⁴⁴Ti in the f7/2–p3/2–p1/2–f5/2 shell model with a surface delta force, spin 1

⁴⁴Ti is modelled as two protons and two neutrons outside an inert ⁴⁰Ca core, in the finite basis of the orbits 0f7/2, 1p3/2, 1p1/2 and 0f5/2 at ε = 0, 2.1, 4 and 6.5 MeV. They interact only through the surface delta force −4πA δ(Ω₁₂), with all radial integrals set to 1 and A = 0.4 MeV for pairs of isospin 0 and 0.5 MeV for isospin 1. Bound E, the lowest of the 386 levels with spin I = 1.

Bounds are rounded outwards (lower ones down, upper ones up). Gaps come from the printed numbers, and each set of other percentages is rounded to sum to 100%, counting any unlisted rest.

Some diagonal elements of the interaction V, in MeV:
f7/2–f7/2, J = 0…7: −2.00, −0.84, −0.48, −0.39, −0.23, −0.38, −0.12, −0.65
f7/2–p3/2, J = 2…5: −0.55, −0.61, −0.05, −1.07 (T = 0) and −1.03, 0, −0.32, 0 (T = 1)
p3/2–p3/2, J = 0…3: −1.00, −0.48, −0.20, −0.48
Between J = 0 pairs in f7/2, p3/2, p1/2, f5/2, V ≈ [−2.00, −1.41, −1.00, −1.73; −1.41, −1.00, −0.71, −1.22; −1.00, −0.71, −0.50, −0.87; −1.73, −1.22, −0.87, −1.50].

Average over all determinants of protons (f7/2)², neutrons (f7/2)². Pair counts times means of the unrounded V, isospin 0 then 1, are 2.25·(−0.533) + 3.75·(−0.286) for f7/2–f7/2. With Σε = 0, this centroid, taken without regard to spin, is −2.27.

H is the sum over 6 pairs of V + (ε₁ + ε₂)/3, whose lowest eigenvalues, with their (J, T), are at least −3.709 (0, 1), −2.466 (1, 0), −2.009 (2, 1) and −1.656 (3, 0). So E ≥ 6·(−3.709) ≥ −22.26. By Yang's bound one pair state holds at most 4·38/(2·40) = 19/10 pairs, so filling the multiplets gives E ≥ (57/10)·(−3.709) + (3/10)·(−2.466) ≥ −21.89.

Minimizing ⟨H⟩ over two-body density matrices that obey necessary conditions gives a lower bound. Coupled to good angular momentum, the matrix has 195 entries, with ⟨I²⟩ = 2 (which fixes the spin only on average). D, Q and G require ⟨O†O⟩ ≥ 0 for O = aa, a†a† and a†a, and T1 and T2 require ⟨O†O + OO†⟩ ≥ 0 for a†a†a† and a†a†a, in blocks labelled by the rank and isospin of O. Where a row's optimum clearly violates a block not yet imposed, one is named.
conditions | blocks, largest size | E ≥ | gap | violated eigenvalue | time
D | 14, 8 | −16.54 | 384% | G(1, 0): −0.16 | 80 ms
DQ | 28, 8 | −16.54 | 384% | G(1, 0): −0.16 | 0.2 s
DG | 30, 13 | −11.66 | 218% | T2(7/2, 1/2): −0.029 | 0.3 s
DQG | 44, 13 | −11.66 | 218% | T2(7/2, 1/2): −0.029 | 0.3 s
+T1 | 63, 61 | −11.66 | 218% | T2(7/2, 1/2): −0.029 | 2 s
+T2 | 84, 183 | −10.66 | 184% | – | 36 s
From above, diagonalization (3,842 states, 1 s) gives −5.22. So −10.66 ≤ E ≤ −5.22 MeV, with the lower bound from the +T2 row, whose own certificate isn't printed. Gaps to that upper bound are shares of 2.95 MeV, the trial state's gain below the centroid.

In the trial state, the DQG certificate's squares make up its gap of 6.44 MeV (G 54%, D 46%). Of its 16 G blocks, these matter most. Listed, from unrounded values, are the lowest eigenvalue at the DQ optimum, the MeV lost if the block is dropped, its squares' value in the trial state, and the main transitions in its leading square.
block | eigenvalue | loss | value | transitions
(1, 0) | −0.16 | 0.11 | 0.32 | 40% f5/2→f5/2, 39% f5/2→f7/2, 6% p1/2→p3/2
(0, 1) | 0.05 | 0.058 | 0.71 | 37% f5/2→f5/2, 35% f7/2→f7/2, 19% p3/2→p3/2
(3, 0) | −0.16 | 0.046 | 0.57 | 36% f5/2→f7/2, 21% f5/2→f5/2, 14% p1/2→f7/2
(5, 0) | −0.15 | 0.033 | 0.79 | 48% f5/2→f7/2, 27% p3/2→f7/2, 14% f7/2→p3/2
(2, 0) | −0.15 | 0.028 | 0.30 | 39% p3/2→f7/2, 23% f7/2→p3/2, 17% f5/2→p1/2
(4, 0) | −0.15 | 0.0066 | 0.17 | 43% f5/2→f7/2, 30% p1/2→f7/2, 10% f7/2→p1/2
(7, 0) | −0.12 | 0.0064 | 0.28 | 100% f7/2→f7/2

The orbits' occupations (uncertified), and the number of pairs in the fullest J = 0 isotriplet:
optimum | f7/2 | p3/2 | p1/2 | f5/2 | pairs
DQ | 2.81 | 0.65 | 0.22 | 0.32 | 4.19
DQG | 2.81 | 0.78 | 0.19 | 0.21 | 2.06
+T1 | 2.81 | 0.78 | 0.19 | 0.21 | 2.06
+T2 | 2.86 | 0.77 | 0.18 | 0.20 | 1.45
diagonalization | 3.34 | 0.48 | 0.09 | 0.09 | 0.49

The lowest level of each of these spins, with the same H, has these two lower bounds and upper bound:
I | DQG | +T2 | E ≤
0 | −11.65 | −10.64 | −10.23
1 | −11.66 | −10.66 | −5.22
2 | −11.54 | −10.50 | −9.23
3 | −11.30 | −10.25 | −4.98
4 | −10.95 | −9.89 | −7.99
5 | −10.48 | −9.42 | −4.74
6 | −9.85 | −8.84 | −6.67
These figures can't order I = 1, 2 or 3 against I = 0. Above the I = 0 level, I = 4 lies at 0.34 to 2.65, I = 6 lies at 1.39 to 3.97 and I = 5 lies at 0.81 to 5.90 MeV. A mixture of the I = 0 and 6 trial states has the same ⟨I²⟩ as I = 1 and an energy of at most −10.06, so no further positivity condition could lift that spin's bound above that energy.